Confining the equilibrium size of ¹Σ⁺ in two electrons on charges 3/2, 1/2, 1/2 and 1/2 (line)

Two electrons move in the continuum around fixed point charges: X(1), X(2), X(3) and X(4) lie on a line in that order, with spacing R. In atomic units Ĥ = h₁ + h₂ + 1/r₁₂ + C/R, with h = −∇²/2 − (3/2)/r_X(1) − (1/2)/r_X(2) − (1/2)/r_X(3) − (1/2)/r_X(4). Here C/R is the centres' exact repulsion, so C is 2·(1/4)/1 + (3/4)/1 + (1/4)/2 + (3/4)/2 + (3/4)/3 = 2. The point group is C∞v, of whose rotations about the z axis only multiples of 45° are used to sort the states. E(R) is the lowest level in ¹Σ⁺ (totally symmetric). Where is its minimum, with the shape held fixed?

Bounds are rounded outwards (lower ones down, upper ones up), and each chord's constant term comes from its rounded slope. Gaps and the percentage come from the printed numbers, and the gaps are rounded up.

At each size, h is replaced by certified lower bounds on its levels, and 1/r₁₂ by the smaller (Q r₁₂ Q)⁻¹ on a set Q of orbital pairs. That is Bazley's lower bound on E, and it also gives a ρ below the next level. A normalized ψ of K correlated Gaussians gives the upper bound λ, with residual r = (Ĥ − λ)ψ. For a shift c that makes Ĥ + c positive, (Ĥ − E)(Ĥ − ρ)/(Ĥ + c) ≥ 0. This weighted form of Temple's inequality puts E within the gap μ(ρ + c)/(ρ − λ) of λ, for a certified μ ≥ ⟨r|(Ĥ + c)⁻¹|r⟩, rounded up far enough to cover the rounding of λ. An uncertified scan with a small basis locates the well and guides the choice of sizes. At R = 2.27, where ρ = −1.257 and c = 6.119:

K | λ | weighted gap
8 | −1.425 | 0.0198·4.862/0.168 ≤ 0.574
16 | −1.434 | 0.00523·4.862/0.177 ≤ 0.144
32 | −1.4367 | 0.00115·4.862/0.1797 ≤ 0.0312
64 | −1.43718 | 0.000138·4.862/0.18018 ≤ 0.00373
128 | −1.437237 | 1.09×10⁻⁵·4.862/0.180237 ≤ 0.000295
256 | −1.4372413 | 1.14×10⁻⁶·4.862/0.1802413 ≤ 0.0000308

The well's lowest upper bound is U = −1.4372413, at R = 2.27. Other sizes, each with its own c, can do with fewer Gaussians where they lie well above that:

R | Bazley | ρ | K | λ | weighted gap | best lower bound L | seconds
0.4 | 0.1157 | 1.439 | 8 | 0.178 | 0.0337·6.639/1.261 ≤ 0.178 | 0.1157 | 7.9
0.85 | −1.2381 | −0.545 | 32 | −1.1944 | 0.00160·5.103/0.6494 ≤ 0.0126 | −1.2070 | 8.4
1.35 | −1.4379 | −1.041 | 64 | −1.39921 | 0.000198·4.878/0.35821 ≤ 0.00270 | −1.40191 | 11
1.67 | −1.4654 | −1.160 | 128 | −1.427636 | 1.60×10⁻⁵·4.843/0.267636 ≤ 0.000290 | −1.427926 | 18
1.86 | −1.4667 | −1.200 | 128 | −1.433888 | 1.37×10⁻⁵·4.925/0.233888 ≤ 0.000289 | −1.434177 | 15
1.99 | −1.4678 | −1.220 | 256 | −1.4359694 | 1.20×10⁻⁶·4.975/0.2159694 ≤ 0.0000277 | −1.4359971 | 39
2.075 | −1.4691 | −1.233 | 256 | −1.4367102 | 1.16×10⁻⁶·5.004/0.2037102 ≤ 0.0000285 | −1.4367387 | 42
2.13 | −1.4718 | −1.241 | 256 | −1.4369985 | 1.11×10⁻⁶·5.021/0.1959985 ≤ 0.0000285 | −1.4370270 | 41
2.165 | −1.4720 | −1.245 | 256 | −1.4371183 | 1.18×10⁻⁶·4.832/0.1921183 ≤ 0.0000297 | −1.4371480 | 41
2.19 | −1.4723 | −1.247 | 256 | −1.4371774 | 1.16×10⁻⁶·5.04/0.1901774 ≤ 0.0000308 | −1.4372082 | 45
2.27 | −1.4746 | −1.257 | 256 | −1.4372413 | 1.14×10⁻⁶·4.862/0.1802413 ≤ 0.0000308 | −1.4372721 | 36
2.33 | −1.4746 | −1.262 | 256 | −1.4371876 | 1.13×10⁻⁶·4.88/0.1751876 ≤ 0.0000315 | −1.4372191 | 40
2.35 | −1.4747 | −1.263 | 256 | −1.4371542 | 1.09×10⁻⁶·4.886/0.1741542 ≤ 0.0000306 | −1.4371848 | 41
2.38 | −1.4750 | −1.266 | 256 | −1.4370917 | 9.49×10⁻⁷·4.894/0.1710917 ≤ 0.0000272 | −1.4371189 | 37
2.43 | −1.4749 | −1.269 | 256 | −1.4369587 | 1.04×10⁻⁶·4.908/0.1679587 ≤ 0.0000304 | −1.4369891 | 42
2.5 | −1.4749 | −1.274 | 256 | −1.4367254 | 1.01×10⁻⁶·4.926/0.1627254 ≤ 0.0000306 | −1.4367560 | 43
2.6 | −1.4774 | −1.282 | 256 | −1.4363283 | 9.67×10⁻⁷·4.949/0.1543283 ≤ 0.0000311 | −1.4363594 | 45
2.73 | −1.4797 | −1.292 | 256 | −1.4357594 | 7.93×10⁻⁷·4.976/0.1437594 ≤ 0.0000275 | −1.4357869 | 41
2.9 | −1.4764 | −1.294 | 128 | −1.435017 | 6.78×10⁻⁶·5.017/0.141017 ≤ 0.000242 | −1.435259 | 17
3.1 | −1.4775 | −1.300 | 128 | −1.434261 | 6.62×10⁻⁶·5.055/0.134261 ≤ 0.000250 | −1.434511 | 16
3.35 | −1.4760 | −1.302 | 128 | −1.433589 | 4.82×10⁻⁶·5.101/0.131589 ≤ 0.000187 | −1.433776 | 18
3.45 | −1.4782 | −1.306 | 128 | −1.433414 | 4.91×10⁻⁶·5.115/0.127414 ≤ 0.000198 | −1.433612 | 19
3.65 | −1.4755 | −1.307 | 128 | −1.433224 | 3.64×10⁻⁶·5.146/0.126224 ≤ 0.000149 | −1.433373 | 17
3.7 | −1.4743 | −1.307 | 256 | −1.4332106 | 3.61×10⁻⁷·5.153/0.1262106 ≤ 0.0000148 | −1.4332254 | 48
4 | −1.4802 | −1.312 | 128 | −1.433355 | 2.71×10⁻⁶·5.188/0.121355 ≤ 0.000116 | −1.433471 | 17
4.35 | −1.4802 | −1.305 | 128 | −1.4339470 | 2.08×10⁻⁶·5.236/0.1289470 ≤ 0.0000845 | −1.4340315 | 18
4.65 | −1.4805 | −1.302 | 128 | −1.4347068 | 1.74×10⁻⁶·5.268/0.1327068 ≤ 0.0000691 | −1.4347759 | 18
5.6 | −1.4863 | −1.299 | 32 | −1.43773 | 0.000131·5.344/0.13873 ≤ 0.00505 | −1.44278 | 9.7

Scaling lengths by R turns R²Ĥ into a kinetic energy plus R times a fixed potential, so R²E is concave and lies above its chords. Between sizes a and b, R²(E − U) is therefore at least its own chord less |U|(R − a)(b − R). Give each size with L > U the reach w = R√((L − U)/|U|), rounded down. By Cauchy–Schwarz, E stays above U between two sizes whose reaches add up to more than the step between them:

R | L − U | w | w + next w, against the step
0.4 | 1.5529413 | 0.415 | 0.755 > 0.45
0.85 | 0.2302413 | 0.34 | 0.551 > 0.5
1.35 | 0.0353313 | 0.211 | 0.345 > 0.32
1.67 | 0.0093153 | 0.134 | 0.2198 > 0.19
1.86 | 0.0030643 | 0.0858 | 0.1443 > 0.13
1.99 | 0.0012442 | 0.0585 | 0.0973 > 0.085
2.075 | 0.0005026 | 0.0388 | 0.0648 > 0.055
2.13 | 0.0002143 | 0.026 | 0.0434 > 0.035
2.165 | 0.0000933 | 0.0174 | 0.0279 > 0.025
2.19 | 0.0000331 | 0.0105 | —
2.27 | −0.0000308 | no reach | —
2.33 | 0.0000222 | 0.00915 | 0.02385 > 0.02
2.35 | 0.0000565 | 0.0147 | 0.0366 > 0.03
2.38 | 0.0001224 | 0.0219 | 0.054 > 0.05
2.43 | 0.0002522 | 0.0321 | 0.078 > 0.07
2.5 | 0.0004853 | 0.0459 | 0.1103 > 0.1
2.6 | 0.0008819 | 0.0644 | 0.1512 > 0.13
2.73 | 0.0014544 | 0.0868 | 0.1938 > 0.17
2.9 | 0.0019823 | 0.107 | 0.242 > 0.2
3.1 | 0.0027303 | 0.135 | 0.299 > 0.25
3.35 | 0.0034653 | 0.164 | 0.337 > 0.1
3.45 | 0.0036293 | 0.173 | 0.362 > 0.2
3.65 | 0.0038683 | 0.189 | 0.384 > 0.05
3.7 | 0.0040159 | 0.195 | 0.399 > 0.3
4 | 0.0037703 | 0.204 | 0.409 > 0.35
4.35 | 0.0032098 | 0.205 | 0.397 > 0.3
4.65 | 0.0024654 | 0.192 | —
5.6 | −0.0055387 | no reach | —

For small R, uniting the centres and dropping the electrons' repulsion (1s², charge 3) gives E ≥ −9 + 2/R, which is at least 1.00 up to R = 0.2. Its reach there is 0.26, and 0.675 > 0.2 joins it to R = 0.4. Over R ≤ 4.65, then, E is lowest between R = 2.19 and 2.33 (±3.1%), which proves a local minimum. The chords there, rounded down to R²E ≥ 7.1538070 − 6.4140645R and 7.5909901 − 6.6066562R, keep E above −1.437704 and −1.437491, so that minimum is in [−1.437704, −1.4372413]. E is at least −1.4332254 at R = 3.7 and down to −1.43773 or less at 5.6, so a barrier separates the well from the latter size. Scaling a trial function of kinetic energy T from its own size a gives E(R) ≤ T(a/R)² + (λ − T)(a/R). That is weakest between R = 4.65 and 5.6, where T = 1.4478 and 1.4571, and keeps E below −1.423 all the way. So the barrier is between 0.0040159 and 0.014704 high. Bazley's bounds alone do not exceed U on both sides, at these sizes.